The transverse-field Ising model on a ring of 9 with one edge capped, at Γ = 1

With Pauli matrices on 10 sites, H = C − Γ Σ Xᵢ and C = Σ J ZᵢZⱼ over 11 bonds:
J = −1 on 1–2, 1–9, 1–10, 2–3, 2–10, 3–4, 4–5, 5–6, 6–7, 7–8, 8–9
Bound the lowest energy E₀.

Bounds are rounded outwards (lower ones down, upper ones up), and the values g(b) are rounded down before they are summed. Errors come from the printed bounds.

C is least, −11, in 2 configurations, such as all up. So −11 − 10×1 = −21 ≤ E₀ ≤ −11. Give each site half of its bonds' energy, of size at most ½Σ|J|. Xᵢ anticommutes with that, so E₀ ≥ −8×√(1² + 1²) − 2×√(1² + 1.5²) ≥ −14.920.

No off-diagonal element is positive, so E₀ ≥ min Hψ/ψ over configurations, for any ψ > 0 (Barta). Take ψ = r^(C/2) with r = 0.631. If flipping site i raises C by 2bᵢ, then Hψ/ψ = Σ g(bᵢ) with g(b) = −b/2 − 0.631ᵇ, which is at least −1.752 at b = 3, −1.399 at 2, −1.131 at 1, −1 at 0, −1.085 at −1, −1.512 at −2, −2.481 at −3. The worst configuration at each value of C:
C | configurations | down spins of the worst | Hψ/ψ
−11 | 2 | {} | 2g(3) + 8g(2) ≥ −14.696
−7 | 58 | {4} | 2g(3) + 5g(2) + 2g(0) + g(−2) ≥ −14.011
−5 | 32 | {1} | 6g(2) + g(1) + 2g(0) + g(−3) ≥ −14.006
−3 | 196 | {4,6} | 2g(3) + 3g(2) + 2g(0) + 3g(−2) ≥ −14.237
−1 | 224 | {2,4} | 4g(2) + g(1) + 2g(0) + 2g(−2) + g(−3) ≥ −14.232
1 | 196 | {4,6,8} | 2g(3) + g(2) + 2g(0) + 5g(−2) ≥ −14.463
3 | 224 | {2,4,6} | 2g(2) + g(1) + 2g(0) + 4g(−2) + g(−3) ≥ −14.458
5 | 58 | {3,5,7,9} | g(2) + 2g(1) + 7g(−2) ≥ −14.245
7 | 32 | {1,4,6,8} | g(1) + 2g(0) + 6g(−2) + g(−3) ≥ −14.684
9 | 2 | {1,2,4,6,8} | 2g(−1) + 8g(−2) ≥ −14.266
So Barta's bound is E₀ ≥ −14.696.

The eigenvector certifies −13.50182 ≤ E₀ ≤ −13.50181. It has mean X ≈ 0.55, and weight ≈ 0.45 on the 2 minima of C. Optimized Barta and Rayleigh bounds, with sizes counted after symmetry, and errors from that upper end relative to the 2.50181 that it gains below −11:
  log ψ ∝ C (1 parameter): −14.687 (47%) and −13.105 (16%)
  a weight per bond (6 parameters): −14.638 (45%) and −13.114 (16%)
  + ZᵢZⱼ at distance 2 (12 parameters): −13.989 (19%) and −13.385 (4.7%)
  + all ZᵢZⱼ (25 parameters, 0.1 s): −13.744 (9.7%) and −13.468 (1.4%)
  + any function of each bᵢ (26 parameters, 0.2 s): −13.700 (7.9%) and −13.476 (1.0%)
Minimizing ⟨H⟩ subject only to ⟨O†O⟩ ≥ 0 needs no enumeration. It gives −13.855 (14%; 81 moments) with O spanned by 1 and single Paulis, −13.855 (14%; 148 moments) with bond ZZ too and −13.556 (2.2%; 792 moments, 0.3 s) with all bond strings.

The two simple lower bounds at other fields, each retuned:
Γ | anticommutation ≥ | r | Barta ≥ | E₀ ≤
0.25 | −11.29 | 0.36 | −11.29 | −11.14
3 | −32.01 | 0.845 | −31.77 | −30.96
10 | −100.63 | 0.9509 | −100.54 | −100.27